Torsional levels of 4-hydroxyoxazole

Let φ be the N–C–O–H dihedral angle of 4-hydroxyoxazole (SMILES Oc1cocn1). In cm⁻¹, on 2π-periodic functions,

H = −F d²/dφ² + V, F = 21.4, V = 994 − 583 cos φ − 444 cos 2φ + 33 cos 3φ.

V was fitted to MP2/def2-TZVP energies along a relaxed scan (rms error 1 cm⁻¹), and F to the inverse reduced moment of inertia; the rounded numbers define H. Let E₀ < E₁ < … be the levels whose states are even in φ. Bound the ground level E₀ and the spacings above it, and find what they prove about the shape of 4-hydroxyoxazole. All claims are about this model, not about experiment.

Bounds, including derived ones, the tabulated min U and any figure marked "at least", are rounded outwards (lower ones down, upper ones up). Percentages come from the printed numbers.

Between 0° and 180°, V peaks at 111° (1562.3). The well at 0° has V = 0.00 and V″ = 2062.0, so its harmonic quantum is √(2·21.4·2062.0) = 297.08 and its harmonic ground level 148.54. The well at 180° has V = 1100.00 and V″ = 1490.0, so its harmonic quantum is √(2·21.4·1490.0) = 252.53 and its harmonic ground level 1226.27.

For any S(φ), Barta's inequality with exp S gives E₀ ≥ min U, where U = V − 21.4(S″ + S′²). A cosine series S makes U a polynomial in cos φ, whose minimum is checked by Sturm's theorem.

S = 6.75 cos φ gives U ≈ 506.48 − 438.55 cos φ + 43.52 cos 2φ + 33.00 cos 3φ, with the minimum 143.90 at 15°.

S = 7.5985 cos φ − 0.204217 cos 2φ gives a U with the minima 145.1269 at 0° and 145.1269 at 27°.

S = 7.779916 cos φ − 0.2771625 cos 2φ + 0.012383 cos 3φ gives a U with the minima 145.14938 at 11° and 145.14949 at 36°.

cosines in S | best min U found | distance to the upper bound 145.151516, relative to the zero-point energy 145 | time
1 | 143.8 | 0.93% | 100 ms
2 | 145.126 | 0.018% | 100 ms
3 | 145.1493 | 0.0015% | 200 ms
4 | 145.15131 | 0.00014% | 300 ms

Excited levels need another argument. Keep cos mφ for m ≤ M. Within the omitted waves H ≥ 21.4m², and only the first 3 of them couple back, so a finite matrix bounds every level from below. That floor passes E₃ only from m ≈ √(1217/21.4) = 7.5. The upper ends are Ritz values, and the results after this table use M = 20. Rows that would repeat the one above are left out.

M | E₀ | E₃ | time
8 | [145.145, 145.164] | [1217.186, 1217.235] | 6 ms
12 | [145.151515, 145.151516] | [1217.213371, 1217.213376] | 10 ms
16 | [145.151515, 145.151516] | [1217.213372, 1217.213373] | 10 ms

In this table Barta's bound with 4 cosines is passed at M = 12. The lowest harmonic level, 148.54, is too high by at least 3.3.

With E₁ in [695.8061, 695.8062], the spacing E₁ − E₀ is 550.65 to 550.66. The same truncation works in the other sector, where the bounds are subtracted before rounding. Among sin mφ, the lowest level is 283.05 to 283.06 above E₀. E₀ is about 1417.1 below the lowest peak, at 111°.

Which levels belong to the well at 180°? A Ritz vector's residual, over the certified distance to the neighbouring levels, bounds the error in any probability (Davis–Kahan), here by 2×10⁻⁷. The weights from 111° to 180°, with its symmetric images, are:

level | energy | weight
E₀ | [145.151515, 145.151516] | ≤ 0.001
E₁ | [695.8061, 695.8062] | ≤ 0.001
E₂ | [1174.4385, 1174.4386] | [0.001, 0.002]
E₃ | [1217.213372, 1217.213373] | [0.998, 0.999]

So E₃ is the first of these levels to lie mostly in that range, and it is below the well's rim, 1562.3. That conformer of 4-hydroxyoxazole is 1072.0 to 1072.1 cm⁻¹ above the ground level. Against the well at 0°, the minima alone would say 1100.00, and the harmonic levels 1077.73.

Gaps and ratios use the printed bounds unless stated. Intermediate decimals and uncertified values are each rounded from full precision.